Thermal magnetization of the spin-½ Ising ferromagnet in a tilted field on the simple cubic lattice at T = 8

The infinite simple cubic lattice has a site at each integer (x,y,z). Bonds join sites that differ by (1,0,0), (0,1,0) or (0,0,1). Each site has Pauli matrices X, Y, Z, and H is the sum of −ZᵢZⱼ over bonds and −2 Xᵢ − 2 Zᵢ over sites. Bound ⟨Z₁⟩, where spin 1 is on the site at (0,0,0), in any equilibrium state at temperature T = 8 that has all of H's symmetries.

Bounds are rounded outwards (lower ones down, upper ones up), unless marked "about". Gaps come from the printed numbers.

In equilibrium no local operator a can lower the free energy, which gives the energy–entropy balance ⟨a†[H,a]⟩/T ≥ ⟨a†a⟩ ln(⟨a†a⟩/⟨aa†⟩). The right side is convex, and so at least its tangent (1 + t)⟨a†a⟩ − c⟨aa†⟩ whenever c ≥ eᵗ.

Number the nearby sites 2 = (1,0,0), 3 = (−1,0,0), 4 = (0,1,0), 5 = (0,−1,0), 6 = (0,0,1), 7 = (0,0,−1), 8 = (2,0,0), 9 = (1,1,0), 10 = (1,−1,0), 11 = (1,0,1), 12 = (1,0,−1). Then [H, X₁] = −2iY₁Z₂ − 2iY₁Z₃ − 2iY₁Z₄ − 2iY₁Z₅ − 2iY₁Z₆ − 2iY₁Z₇ − 4iY₁ and [H, Z₁] = 4iY₁, and so on. Symmetry, with complex conjugation, reduces the averages needed below to m₁ = ⟨Z₁⟩, m₂ = ⟨X₁⟩, m₃ = ⟨X₁Z₂⟩, m₄ = ⟨Z₁Z₂⟩, m₅ = ⟨Z₁Z₂Z₃⟩, m₆ = ⟨Z₁Z₂Z₄⟩, m₇ = ⟨Z₂Z₃⟩ and m₈ = ⟨Z₂Z₄⟩. Each inequality is scaled to whole numbers.

For a lower bound:
a = X₂ + iY₂ + Z₂ − iZ₁Y₂ has ⟨a†a⟩ = 4 − 4m₁ + 2m₂ − 2m₃ + 2m₄, ⟨aa†⟩ = 4 − 2m₂ + 2m₃ − 2m₄ and ⟨a†[H,a]⟩ = 4 − 20m₁ + 12m₂ − 20m₃ + 28m₄ − 4m₅ − 16m₆ + 4m₇ + 16m₈, and with t = 1/2, c = 5/3 gives 7 + 21m₁ − 29m₂ + 23m₃ − 17m₄ − 3m₅ − 12m₆ + 3m₇ + 12m₈ ≥ 0.
a = X₂ + iY₂ − Z₁X₂ − iZ₁Y₂ has ⟨a†a⟩ = 4 − 8m₁ + 4m₄, ⟨aa†⟩ = 4 − 4m₄ and ⟨a†[H,a]⟩ = −8 − 24m₁ + 16m₂ − 16m₃ + 32m₄ − 8m₅ − 32m₆ + 8m₇ + 32m₈, and with t = 1/2, c = 5/3 gives −1 + 27m₁ + 6m₂ − 6m₃ − 26m₄ − 3m₅ − 12m₆ + 3m₇ + 12m₈ ≥ 0.
a = X₂ + iY₂ − Z₁X₂ − iZ₁Y₂, again, with t = 1, c = 11/4 gives 2 + 13m₁ + 2m₂ − 2m₃ − 15m₄ − m₅ − 4m₆ + m₇ + 4m₈ ≥ 0.
a = X₂ + iY₂ + Z₁X₂ + iZ₁Y₂ has ⟨a†a⟩ = 4 − 4m₄, ⟨aa†⟩ = 4 + 8m₁ + 4m₄ and ⟨a†[H,a]⟩ = −24 − 40m₁ + 16m₂ + 64m₄ + 8m₅ + 32m₆ − 8m₇ − 32m₈, and with t = −1, c = 3/8 gives −3 − 4m₁ + 4m₂ + 19m₄ + 2m₅ + 8m₆ − 2m₇ − 8m₈ ≥ 0.
Stationarity, ⟨[H, Y₂]⟩ = 0, gives m₁ − m₂ − 3m₃ = 0.
Added with weights 6, 8, 16, 29, 20, these make −21 + 454m₁ + 2m₂ − 2m₃ + m₄ ≥ 0. As no m exceeds 1 in size, m₁ ≥ 8/227, about 0.035.

For an upper bound:
a = X₂ − iY₂ − Z₁X₂ + iZ₁Y₂ has ⟨a†a⟩ = 4 − 4m₄, ⟨aa†⟩ = 4 − 8m₁ + 4m₄ and ⟨a†[H,a]⟩ = 8 + 40m₁ + 16m₂ + 32m₄ − 8m₅ − 32m₆ − 8m₇ − 32m₈, and with t = 1, c = 11/4 gives 4 − 17m₁ + 2m₂ + 23m₄ − m₅ − 4m₆ − m₇ − 4m₈ ≥ 0.
a = X₂ − iY₂ has ⟨a†a⟩ = 2 + 2m₁, ⟨aa†⟩ = 2 − 2m₁ and ⟨a†[H,a]⟩ = 8 + 32m₁ + 4m₂ + 24m₄, and with t = 3/2, c = 9/2 gives 10 − 20m₁ + m₂ + 6m₄ ≥ 0.
a = X₂ − iY₂ − Z₂ has ⟨a†a⟩ = 3 + 2m₁ + 2m₂, ⟨aa†⟩ = 3 − 2m₁ − 2m₂ and ⟨a†[H,a]⟩ = 16 + 36m₁ + 12m₂ + 12m₃ + 24m₄, and with t = 3/2, c = 9/2 gives 16 − 19m₁ − 25m₂ + 3m₃ + 6m₄ ≥ 0.
a = X₂ − iY₂ + Z₁X₂ − iZ₁Y₂ has ⟨a†a⟩ = 4 + 8m₁ + 4m₄, ⟨aa†⟩ = 4 − 4m₄ and ⟨a†[H,a]⟩ = 24 + 88m₁ + 16m₂ + 16m₃ + 64m₄ + 8m₅ + 32m₆ + 8m₇ + 32m₈, and with t = 2, c = 15/2 gives 21 − 13m₁ + 2m₂ + 2m₃ − 34m₄ + m₅ + 4m₆ + m₇ + 4m₈ ≥ 0.
Stationarity, ⟨[H, Y₂]⟩ = 0, gives m₁ − m₂ − 3m₃ = 0.
Added with weights 5, 8, 1, 5, 4, these make 221 − 325m₁ − m₂ + m₃ − m₄ ≥ 0. As no m exceeds 1 in size, m₁ ≤ 224/325, about 0.689.

Imposing this for every a on k connected sites, at 12 equally spaced t up to ±1.1, with stationarity and positive density matrices on k + 1 sites, is a semidefinite program. Gaps are relative to the last interval's midpoint, 0.576.
k | shapes of k sites | unknown averages | m₁ ≥ | m₁ ≤ | gap | time
1 | 1 | 6 | −0.441 | 0.920 | 236% | 0.08 s
2 | 1 | 34 | 0.222 | 0.807 | 102% | 0.2 s
3 | 2 | 291 | 0.374 | 0.777 | 70% | 11 s
The short upper bound above beats the rows k = 2 and 3, whose grid lacks its t = 1, 3/2 and 2.

At k = 3, the range is [−0.828, 0.969] without the balance inequalities, [−0.206, 0.969] with only the negative t, [0.176, 0.780] with only the positive t, and [0.360, 0.969] with four t up to ±0.9. Leaving out stationarity gives [0.342, 0.785]. At other temperatures, with the t spaced to suit, it is [0.070, 0.082] at T = 32, [0.159, 0.214] at T = 16, [0.605, 0.969] at T = 4 and [−0.310, 0.969] at T = 2.